Second-order bounds on the spin population of Ge in quartet LiGe

LiGe has a bond of 2.40 Å, with z pointing from Li to Ge. Ĥ is the Coulomb Hamiltonian of 5 electrons (30 more are frozen) in 8 orbitals: 8σ² 9σ¹ 4π² of Hartree–Fock (ROHF) in cc-pVTZ, and the 4 virtual combinations closest to the ANO-RCC-MB space. Its rounded integrals define a finite-basis problem, not the continuum one. Energies are in Eh, with totals counted from E(ROHF) = −2082.837 Eh. The spin-averaged Fock levels are 8σ −0.513 (79% on Ge), 9σ −0.098 (89% on Ge), 4π −0.071 (86% on Ge), 10σ 0.012 (97% on Li), 5π 0.099 (86% on Li) and 11σ 0.213 (71% on Li). Percentages are uncertified weights of orbitals on atoms and, below, of vectors in excitations i → a of the ROHF determinant (only the largest are listed).

ψ is the lowest of 144 ⁴A₂ states (in C₂v), and A is the spin population of Ge, n↑ − n↓ on that atom for the largest S_z. Operators are projected on these states. Atomic orbitals are the valence ANO-RCC-MB functions, projected on the active orbitals and Löwdin-orthogonalized. Enclose ⟨A⟩ in ψ with a width quadratic in the error of the trial states φ: configuration interaction truncated by excitation rank. A sharp floor under the second level may be used. Bounds are rounded outwards. Widths are taken from the printed bounds; other table entries, intermediate steps and diagnostics use unrounded values.

As exceptions, shares of the width and ratios quoted in the text come from the printed numbers. The bound s on the sine of φ's angle to ψ is rounded up.

The one-electron matrix of n↑ has the rounded eigenvalues 0 (×4), 1 (×4). Filling the unrounded ones from either end with 4 up spins and 1 down spin gives A₋ = −1 ≤ A ≤ A₊ = 4. The second ⁴A₂ level (89% 9σ → 10σ), rounded down, is β = 0.095. A verified Cholesky factorization of Ĥ − β plus a rank-one term proves that only ψ lies below it (this step needs the whole matrix, and is not timed below). Let E and a be the means in φ, r = (Ĥ − E)φ, σ = ‖r‖ and f = (A − a)φ. By Temple and Eckart, the sine of φ's angle to ψ is at most s = σ/√(σ² + (β − E)²).

For x ⊥ φ, subtracting [Ĥ, |x⟩⟨φ| − |φ⟩⟨x|] from A leaves ⟨A⟩ unchanged since ψ is an eigenstate (the hypervirial theorem). In φ, the mean becomes a′ = a − 2⟨r, x⟩ and the spread ρ = ‖f − Kx‖, where K is Ĥ − E projected off φ. Splitting ψ along and across φ then puts ⟨A⟩ between a′ ∓ 2sρ + s²(A∓ − a′ ∓ 2σ‖x‖), and solving Kx ≈ f removes the term linear in s.

CISDT has E = −0.0111 and σ = 0.002806, so s = 0.002806/√(0.002806² + 0.1061²) ≈ 0.0265. It has a = 2.50497, ‖f‖ = 0.7432 and ⟨r, f⟩ = 1.52×10⁻⁵. On f, K has mean 0.27718 and root mean square 0.34155, so the best multiple is x = (0.27718/0.34155²) f = 2.38 f, with ρ = 0.7432×√(1 − (0.27718/0.34155)²) ≈ 0.434. With x minimizing ρ among m vectors f, Kf, …:
m | ms | ρ | ‖x‖ | a′ | 2sρ | lower | upper
0 | – | 0.743 | 0 | 2.50497 | 0.0393 | 2.463 | 2.546
1 | 1 | 0.434 | 1.77 | 2.50490 | 0.0229 | 2.479 | 2.529
2 | 3 | 0.194 | 3.52 | 2.50470 | 0.0103 | 2.491 | 2.517
4 | 5 | 0.0824 | 4.06 | 2.50476 | 0.00436 | 2.497 | 2.511
8 | 8 | 0.0141 | 4.25 | 2.50473 | 0.000746 | 2.5015 | 2.5066
16 | 11 | 0.000215 | 4.27 | 2.50473 | 1.14×10⁻⁵ | 2.5022 | 2.5059

At m = 16 the bounds are 2.50473 − 1.14×10⁻⁵ − 0.000698×(3.505 + 0.024) and 2.50473 + 1.14×10⁻⁵ + 0.000698×(1.495 + 0.024). The two terms in ρ are then 0.62% of the width, against 95% at m = 0. The last x is 58% 4π → 5π, 16% 9σ → 10σ and 7.9% 8σ → 9σ, and its largest contributions to a′ − a are −7.9×10⁻⁵ (8σ² 4π² → 5π² 11σ²), −4.3×10⁻⁵ (8σ² 9σ → 5π² 11σ) and −3.6×10⁻⁵ (8σ² 9σ 4π → 10σ 5π 11σ²).

Diagonalization gives 2.50473, from which these errors are counted. Each row uses the first m within 15% of its best width, and the last column divides its width by 0.101, the distance from ROHF's 2.606 to the uncertified true 2.505 (A₋ or A₊ marks a bound no better than that):
φ | dimension | σ | s | error of a | of the last a′ | width at m = 0 | m used | lower | upper | relative width
ROHF | 1 | 0.0815 | 0.652 | 0.10 | 0.0048 | 3.9 | 4 | 0.6 | 3.6 | 30
CIS | 14 | 0.0773 | 0.627 | 0.068 | 0.0047 | 3.8 | 4 | 0.7 | 3.5 | 28
CISD | 59 | 0.0185 | 0.173 | −0.0054 | 0.00049 | 0.68 | 8 | 2.38 | 2.57 | 1.9
CISDT | 116 | 0.00281 | 0.0265 | 0.00025 | 5.2×10⁻⁶ | 0.083 | 16 | 2.5022 | 2.5059 | 0.037
CISDTQ | 142 | 0.000688 | 0.00649 | 3.6×10⁻⁶ | 2.1×10⁻⁷ | 0.021 | 16 | 2.50457 | 2.50480 | 0.0023

From CIS to CISDTQ, s falls 97-fold, the plain width 180-fold and the corrected one 12000-fold. The ROHF value, 2.605641, is first excluded by CISD, and CISDTQ proves that correlation in this space lowers ⟨A⟩ by 0.10084 to 0.10108. ⟨A⟩ is positive, as ROHF is the first to prove. Of the uncertified shift, −0.101, changes of spin occupation (chiefly 8σ +0.009, 9σ −0.016, 4π −0.021, 10σ +0.006 and 5π +0.020) supply −0.022. The other −0.079 is off-diagonal, A_pq times the spin density matrix, with its largest terms from 4π–5π (4×0.350×(−0.0290) ≈ −0.041), 8σ–11σ (2×0.386×(−0.0255) ≈ −0.020) and 9σ–10σ (2×0.170×(−0.0403) ≈ −0.014).

Changing Li–Ge from 2.40 Å, with new orbitals, CISDTQ gives:
Li–Ge | ROHF | range | s | m | ρ | a′ | lower | upper
2.10 Å | 2.59 | [−1, 4] | 0.0066 | 16 | 0.00011 | 2.50407 | 2.50391 | 2.50414
2.80 Å | 2.58 | [−1, 4] | 0.0067 | 16 | 0.00068 | 2.47092 | 2.47076 | 2.47101
3.20 Å | 2.5 | [−1, 4] | 0.0071 | 32 | 3.2×10⁻⁸ | 2.40732 | 2.40714 | 2.40740
3.80 Å | 2.27 | [−1, 4] | 0.0060 | 32 | 1.7×10⁻⁷ | 2.23656 | 2.23644 | 2.23663

So ⟨A⟩ is higher at 2.40 Å than at any other value shown.